A ferromagnet with one antiferromagnetic bond on a graph of eight sites and nine bonds

For spins ½, Dᵢⱼ = 1/4 − Sᵢ·Sⱼ projects a pair on its singlet. Up to which K is the polarized state, of energy 0, a ground state?
  (a) H = 2D₁₂ + D₁₃ + D₂₄ + D₃₅ + D₃₆ + 2D₄₇ + D₅₈ + D₆₇ − K·D₆₈
  (b) H = D₁₂ + 2D₁₃ + D₂₄ + D₃₅ + D₃₆ + D₄₇ + 2D₆₇ + D₆₈ − K·D₅₈
  (c) H = D₁₂ + D₁₃ + D₂₄ + D₃₅ + D₃₆ + D₄₇ + D₅₈ + D₆₇ − K·D₆₈
  (d) H = 2D₁₂ + 3D₁₃ + 4D₂₄ + 4D₃₅ + 4D₃₆ + 2D₄₇ + 2D₅₈ + 3D₆₇ − K·D₆₈

Bounds are rounded outwards (lower ones down, upper ones up).

(a) By the octopus inequality of Caputo, Liggett and Richthammer, a star of positive couplings obeys Σᵢ JᵢDₖᵢ ≥ Σ JᵢJⱼDᵢⱼ/ΣJ, summed over the pairs of its ends, just as a star of conductances equals a mesh. Remove sites 1, 2, 4, 5, 7 and 3 in turn:
  2D₁₂ + D₁₃ ≥ (2/3)D₂₃
  (2/3)D₂₃ + D₂₄ ≥ (2/5)D₃₄
  (2/5)D₃₄ + 2D₄₇ ≥ (1/3)D₃₇
  D₃₅ + D₅₈ ≥ (1/2)D₃₈
  (1/3)D₃₇ + D₆₇ ≥ (1/4)D₃₆, making (5/4)D₃₆
  (5/4)D₃₆ + (1/2)D₃₈ ≥ (5/14)D₆₈
So H ≥ (5/14 − K)D₆₈, whatever the number of flipped spins.

One flipped spin with amplitudes cᵢ has 2⟨ψ|Dᵢⱼ|ψ⟩ = (cᵢ − cⱼ)². Take the network's voltages, in reverse order: c₆ = 28, c₈ = 0,
  c₃ = (5c₆ + 2c₈)/7 = 20
  c₇ = (3c₆ + c₃)/4 = 26
  c₅ = (c₃ + c₈)/2 = 10
  c₄ = (5c₇ + c₃)/6 = 25
  c₂ = (3c₄ + 2c₃)/5 = 23
  c₁ = (2c₂ + c₃)/3 = 22
Then 2⟨ψ|H|ψ⟩ = 2·1² + 2² + 2² + 10² + 8² + 2·1² + 10² + 2² − 28²K = 280 − 784K. The threshold is exactly K = 5/14 ≈ 0.3571.

Subtracting the mean of c leaves this unchanged, and makes the squared norm 3598 − 154²/8 = 1267/2. At K = 1, then, the ground-state energy is at least 5/14 − 1 = −9/14 ≥ −0.6429 and at most (280 − 784)/(2·(1267/2)) = −72/181 ≤ −0.3977. Numerically (uncertified) it is −0.490.

(b) Remove sites 1, 2, 4, 7, 3 and 6 in turn:
  D₁₂ + 2D₁₃ ≥ (2/3)D₂₃
  (2/3)D₂₃ + D₂₄ ≥ (2/5)D₃₄
  (2/5)D₃₄ + D₄₇ ≥ (2/7)D₃₇
  (2/7)D₃₇ + 2D₆₇ ≥ (1/4)D₃₆, making (5/4)D₃₆
  D₃₅ + (5/4)D₃₆ ≥ (5/9)D₅₆
  (5/9)D₅₆ + D₆₈ ≥ (5/14)D₅₈
So H ≥ (5/14 − K)D₅₈.

The voltages are c₅ = 28, c₈ = 0,
  c₆ = (9c₈ + 5c₅)/14 = 10
  c₃ = (4c₅ + 5c₆)/9 = 18
  c₇ = (7c₆ + c₃)/8 = 11
  c₄ = (5c₇ + 2c₃)/7 = 13
  c₂ = (3c₄ + 2c₃)/5 = 15
  c₁ = (c₂ + 2c₃)/3 = 17
Then 2⟨ψ|H|ψ⟩ = 2² + 2·1² + 2² + 10² + 8² + 2² + 2·1² + 10² − 28²K = 280 − 784K. The threshold is exactly K = 5/14 ≈ 0.3571.

The squared norm becomes 2012 − 112²/8 = 444. At K = 1, then, the ground-state energy is at least 5/14 − 1 = −9/14 ≥ −0.6429 and at most (280 − 784)/(2·444) = −21/37 ≤ −0.5675. Numerically it is −0.596.

(c) Remove sites 1, 2, 4, 5, 7 and 3 in turn:
  D₁₂ + D₁₃ ≥ (1/2)D₂₃
  (1/2)D₂₃ + D₂₄ ≥ (1/3)D₃₄
  (1/3)D₃₄ + D₄₇ ≥ (1/4)D₃₇
  D₃₅ + D₅₈ ≥ (1/2)D₃₈
  (1/4)D₃₇ + D₆₇ ≥ (1/5)D₃₆, making (6/5)D₃₆
  (6/5)D₃₆ + (1/2)D₃₈ ≥ (6/17)D₆₈
So H ≥ (6/17 − K)D₆₈.

The voltages are c₆ = 17, c₈ = 0,
  c₃ = (12c₆ + 5c₈)/17 = 12
  c₇ = (4c₆ + c₃)/5 = 16
  c₅ = (c₃ + c₈)/2 = 6
  c₄ = (3c₇ + c₃)/4 = 15
  c₂ = (2c₄ + c₃)/3 = 14
  c₁ = (c₂ + c₃)/2 = 13
Then 2⟨ψ|H|ψ⟩ = 1² + 1² + 1² + 6² + 5² + 1² + 6² + 1² − 17²K = 102 − 289K. The threshold is exactly K = 6/17 ≈ 0.3529.

The squared norm becomes 1315 − 93²/8 = 1871/8. At K = 1, then, the ground-state energy is at least 6/17 − 1 = −11/17 ≥ −0.6471 and at most (102 − 289)/(2·(1871/8)) = −748/1871 ≤ −0.3997. Numerically it is −0.495.

(d) Remove sites 1, 2, 4, 5, 7 and 3 in turn:
  2D₁₂ + 3D₁₃ ≥ (6/5)D₂₃
  (6/5)D₂₃ + 4D₂₄ ≥ (12/13)D₃₄
  (12/13)D₃₄ + 2D₄₇ ≥ (12/19)D₃₇
  4D₃₅ + 2D₅₈ ≥ (4/3)D₃₈
  (12/19)D₃₇ + 3D₆₇ ≥ (12/23)D₃₆, making (104/23)D₃₆
  (104/23)D₃₆ + (4/3)D₃₈ ≥ (104/101)D₆₈
So H ≥ (104/101 − K)D₆₈.

The voltages are c₆ = 101, c₈ = 0,
  c₃ = (78c₆ + 23c₈)/101 = 78
  c₇ = (19c₆ + 4c₃)/23 = 97
  c₅ = (2c₃ + c₈)/3 = 52
  c₄ = (13c₇ + 6c₃)/19 = 91
  c₂ = (10c₄ + 3c₃)/13 = 88
  c₁ = (2c₂ + 3c₃)/5 = 82
Then 2⟨ψ|H|ψ⟩ = 2·6² + 3·4² + 4·3² + 4·26² + 4·23² + 2·6² + 2·52² + 3·4² − 101²K = 10504 − 10201K. The threshold is exactly K = 104/101 ≈ 1.0297.

The squared norm becomes 51147 − 589²/8 = 62255/8. At K = 2, then, the ground-state energy is at least 104/101 − 2 = −98/101 ≥ −0.9703 and at most (10504 − 20402)/(2·(62255/8)) ≤ −0.6359. Numerically it is −0.719.